Relaxation rate of a birth–death process with self-repressed production

A count n = 0, 1, 2, … rises by one at rate b(n) = 2n + 20/(n + 3) (division + self-repressed production) and falls by one at rate d(n) = 0.1n(n − 1)(n − 2) + 0.2n(n + 5) (three-body loss + recombination with an excess partner). Bound the generator's gap Δ, with no cut-off on n.

Bounds are rounded outwards (lower ones down, upper ones up), and the constant B in Hardy's inequality is rounded up. Percentages come from the printed bounds.

For any observable f, the differences f(n+1) − f(n) decay under a tridiagonal matrix whose row n is −d(n), a(n) = b(n) + d(n+1), −b(n+1). Constants drop out, so its lowest level is Δ. A positive trial vector with successive ratios v(n) gives Chen's Barta-type bound Δ ≥ inf κ(n), κ = a(n) − d(n)/v(n−1) − b(n+1)v(n).
With v = 1, κ = (3n⁴ + 22n³ + 35n² − 44n + 104)/[10(n + 3)(n + 4)], and runs 13/15, 0.6, 19/15, 2.68, 333/70, 673/90, …. Its least value is at n = 1, so Δ ≥ 3/5.

From π(n+1)/π(n) = b(n)/d(n+1), the equilibrium π runs 0.012, 0.065, 0.164, 0.243, 0.236, 0.160, 0.079, 0.030, 0.0088, 0.0021, …, with median 4. Hardy's inequality gives Δ ≥ 1/(4B), where B is the largest product of a tail's probability and the resistance Σ1/(πb) between it and the median. From the unrounded π, the largest on each side are 0.2410 × 1.205 for n ≤ 2 and 0.2806 × 0.3906 for n ≥ 5. So Δ ≥ 1/(4 × 0.291) ≥ 0.859.

To force κ ≥ x, take p(n) = b(n+1)v(n) from the pivots p(n) = a(n) − x − b(n)d(n)/p(n−1):
n | b | d | a | p at x = 3.19, rounded down | at 3.2, up
0 | 20/3 | 0 | 118/15 | 4.676 | 4.667
1 | 7 | 1.2 | 9.8 | 4.813 | 4.801
2 | 8 | 2.8 | 13.4 | 5.555 | 5.535
3 | 28/3 | 5.4 | 284/15 | 6.67 | 6.628
4 | 76/7 | 9.6 | 188/7 | 8.04 | 7.932
5 | 12.5 | 16 | 37.7 | 9.634 | 9.286
6 | 128/9 | 25.2 | 2341/45 | 11.63 | 10.23
7 | 16 | 37.8 | 70.4 | 15.2 | 8.08
8 | 196/11 | 54.4 | 5138/55 | 26.45 | −29.74
9 | 59/3 | 75.6 | 365/3 | – | –
As p(8) ≥ b(9), continue with v = 1. Then κ(9 + j) − 3.19 ≥ (30j⁴ + 1300j³ + 20551j² + 138825j + 332876)/[100(j + 12)(j + 13)] ≥ 0, so Δ ≥ 3.19. The pivot −29.74 shows that a finite block has a level at or below 3.2, so Δ ≤ 3.2.

The same two tests, with x optimized:
pivots kept | tail v | Δ ≥ | Δ ≤ | width over the best upper bound | seconds
2 | 1 | 0.637 | 5.78 | 161% | 0.1
3 | 1 | 1.07 | 4.64 | 112% | 0.1
5 | 1 | 2.61 | 3.56 | 30% | 0.1
7 | 1 | 3.155 | 3.242 | 2.7% | 0.1
9 | 1 | 3.1927 | 3.1965 | 0.12% | 0.1
10 | 1 | 3.19380 | 3.19440 | 0.019% | 0.1
12 | 1 | 3.19397 | 3.19399 | <0.001% | 0.1

So 3.19397 ≤ Δ ≤ 3.19399, a width of under 0.001% of the upper bound. Hardy reaches 27% of that bound, and v = 1 reaches 19%. The test function n has ⟨b⟩/Var n ≈ 10.5/2.50, about 1.31 times that bound (uncertified).